Which solvable potential comes closest to the Cornell potential for bottom–charm mesons?

In the continuum in three dimensions, H = −0.4∇² + V(r), in GeV and GeV⁻¹, for a reduced mass of 1.25, with V(r) = −0.6/r + 0.2r. With n radial nodes, bound the levels (n = 0, ℓ = 1), (n = 1, ℓ = 0), (n = 0, ℓ = 2) and (n = 2, ℓ = 0) by pointwise comparison with solvable potentials. Errors, in brackets, are relative to the kinetic energy.

Bounds are rounded outwards (lower ones down, upper ones up). Errors and the gap come from the printed numbers.

Let U be V plus the centrifugal term. If U − W ≥ c everywhere, min–max puts each level above c plus W's level, and U − W ≤ c puts it below. Each c is proved in interval arithmetic, for rounded parameters. Only some of the forms tried are listed. On each side the last is the best, leaving aside any that barely improves on a simpler one. Errors are measured from the middle of the node count's interval.

For n = 0, ℓ = 1, U = −0.6/r + 0.2r + 0.8/r², and a validated node count gives 0.5809 < E < 0.5810, with a kinetic energy near 0.387.
- The Coulomb form, W = 0.4[s(s − 1)/r² − b/r], has the level 0.4[−b²/(2n + 2s)²]. With s = 2 and b = 3.76: W = 0.8/r² − 1.504/r and U − W ≥ 0.8504, tightest at r ≈ 2.1. Adding 0.4[−(3.76/4)²] ≈ −0.35344 gives E ≥ 0.496 (22%).
- The Pöschl–Teller form, W = 0.4[α²s(s − 1)/sinh²(αr) − α²b(b + 1) sech²(αr)], has the level 0.4[−α²(b − s − 2n)²] if b > s + 2n. With α = 0.28, s = 1.64 and b = 5.7: W = 0.032915456/sinh²(0.28r) − 1.1976384 sech²(0.28r) and U − W ≥ 1.0855, tightest at r ≈ 1.3 and 3.2. Adding 0.4[−(0.28·4.06)²] ≈ −0.5169 gives E ≥ 0.568 (3.3%).
- From below, the search found no gain from moving s away from 2 in the Coulomb form.
- The oscillator form, W = 0.4[s(s − 1)/r² + b²r²], has the level 0.4[b(4n + 2s + 1)]. With s = 2 and b = 0.377: W = 0.8/r² + 0.0568516r² and U − W ≤ −0.0949, tightest at r ≈ 2.6. Adding 0.4[0.377·5] ≈ 0.7540 gives E ≤ 0.660 (20%).
- The trigonometric Rosen–Morse form, W = 0.4[s(s − 1)α²/sin²(αr) − bα cot(αr)], has the level 0.4[−b²/(2n + 2s)² + α²(n + s)²] inside a wall at π/α. With α = 0.42, s = 2.28 and b = 3.39: W = 0.205922304/sin²(0.42r) − 0.56952 cot(0.42r) and U − W ≤ 0.4456, tightest at r ≈ 1.3 and 3.2. Adding 0.4[0.9576² − (3.39/4.56)²] ≈ 0.1457 gives E ≤ 0.592 (2.9%).
- From above, the search found no gain from moving s away from 2 in the oscillator form.
The gap is 6.2%. This is how far the two best curves lie from U:
r | 0.88 | 1.5 | 2.3 | 3.3 | 4.5
probability inside r | 2% | 15% | 48% | 84% | 98%
Pöschl–Teller, below | 0.0382 | 0.0030 | 0.0074 | 0.0002 | 0.0383
trigonometric Rosen–Morse, above | 0.0263 | 0.0022 | 0.0059 | 0.0006 | 0.0561

For n = 1, ℓ = 0, U = −0.6/r + 0.2r, and a validated node count gives 0.7255 < E < 0.7256, with a kinetic energy near 0.463.
- Coulomb, with s = 1 and b = 3.74: W = −1.496/r and U − W ≥ 0.8466, tightest at r ≈ 2.1. Adding 0.4[−(3.74/4)²] ≈ −0.3497 gives E ≥ 0.496 (50%).
- Pöschl–Teller, with α = 0.48, s = 0.66 and b = 3.87: W = −0.020680704/sinh²(0.48r) − 1.736930304 sech²(0.48r) and U − W ≥ 0.7506, tightest at r ≈ 0.30 and 3.2. Adding 0.4[−(0.48·1.21)²] ≈ −0.1349 gives E ≥ 0.615 (24%).
- Oscillator, with s = 1 and b = 0.304: W = 0.0369664r² and U − W ≤ 0.0762, tightest at r ≈ 3.4. Adding 0.4[0.304·7] ≈ 0.8512 gives E ≤ 0.928 (44%).
- Trigonometric Rosen–Morse, with α = 0.48, s = 1.18 and b = 2.43: W = 0.019574784/sin²(0.48r) − 0.46656 cot(0.48r) and U − W ≤ 0.4606, tightest at r ≈ 0.50 and 3.8. Adding 0.4[1.0464² − (2.43/4.36)²] ≈ 0.3137 gives E ≤ 0.775 (11%).

For n = 0, ℓ = 2, U = −0.6/r + 0.2r + 2.4/r², and a validated node count gives 0.87664 < E < 0.87665, with a kinetic energy near 0.428.
- Coulomb, with s = 3 and b = 5.98: W = 2.4/r² − 2.392/r and U − W ≥ 1.1973, tightest at r ≈ 3.0. Adding 0.4[−(5.98/6)²] ≈ −0.39734 gives E ≥ 0.799 (18%).
- Pöschl–Teller, with α = 0.19, s = 2.64 and b = 9.75: W = 0.062519424/sinh²(0.19r) − 1.5134925 sech²(0.19r) and U − W ≥ 1.60165, tightest at r ≈ 2.0 and 4.1. Adding 0.4[−(0.19·7.11)²] ≈ −0.72997 gives E ≥ 0.8716 (1.2%).
- Oscillator, with s = 3 and b = 0.307: W = 2.4/r² + 0.0376996r² and U − W ≤ 0.0679, tightest at r ≈ 3.4. Adding 0.4[0.307·7] ≈ 0.8596 gives E ≤ 0.928 (12%).
- Trigonometric Rosen–Morse, with α = 0.31, s = 3.56 and b = 5.69: W = 0.350326784/sin²(0.31r) − 0.70556 cot(0.31r) and U − W ≤ 0.65073, tightest at r ≈ 2.1 and 4.1. Adding 0.4[1.1036² − (5.69/7.12)²] ≈ 0.23171 gives E ≤ 0.8825 (1.4%).

For n = 2, ℓ = 0, U = −0.6/r + 0.2r, and a validated node count gives 1.1530 < E < 1.1531, with a kinetic energy near 0.551.
- Coulomb, with s = 1 and b = 6.02: W = −2.408/r and U − W ≥ 1.2026, tightest at r ≈ 3.0. Adding 0.4[−(6.02/6)²] ≈ −0.4027 gives E ≥ 0.799 (64%).
- Pöschl–Teller, with α = 0.31, s = 0.63 and b = 7.02: W = −0.008960364/sinh²(0.31r) − 2.164187376 sech²(0.31r) and U − W ≥ 1.2366, tightest at r ≈ 0.31 and 4.8. Adding 0.4[−(0.31·2.39)²] ≈ −0.2196 gives E ≥ 1.017 (25%).
- Oscillator, with s = 1 and b = 0.244: W = 0.0238144r² and U − W ≤ 0.2864, tightest at r ≈ 4.8. Adding 0.4[0.244·11] ≈ 1.0736 gives E ≤ 1.360 (38%).
- Trigonometric Rosen–Morse, with α = 0.37, s = 1.35 and b = 3.25: W = 0.0258741/sin²(0.37r) − 0.481 cot(0.37r) and U − W ≤ 0.7189, tightest at r ≈ 0.58 and 5.4. Adding 0.4[1.2395² − (3.25/6.7)²] ≈ 0.5204 gives E ≤ 1.240 (16%).

By these comparisons, the step from (n = 0, ℓ = 1) up to (n = 1, ℓ = 0) is between 0.02 and 0.21, which proves their order.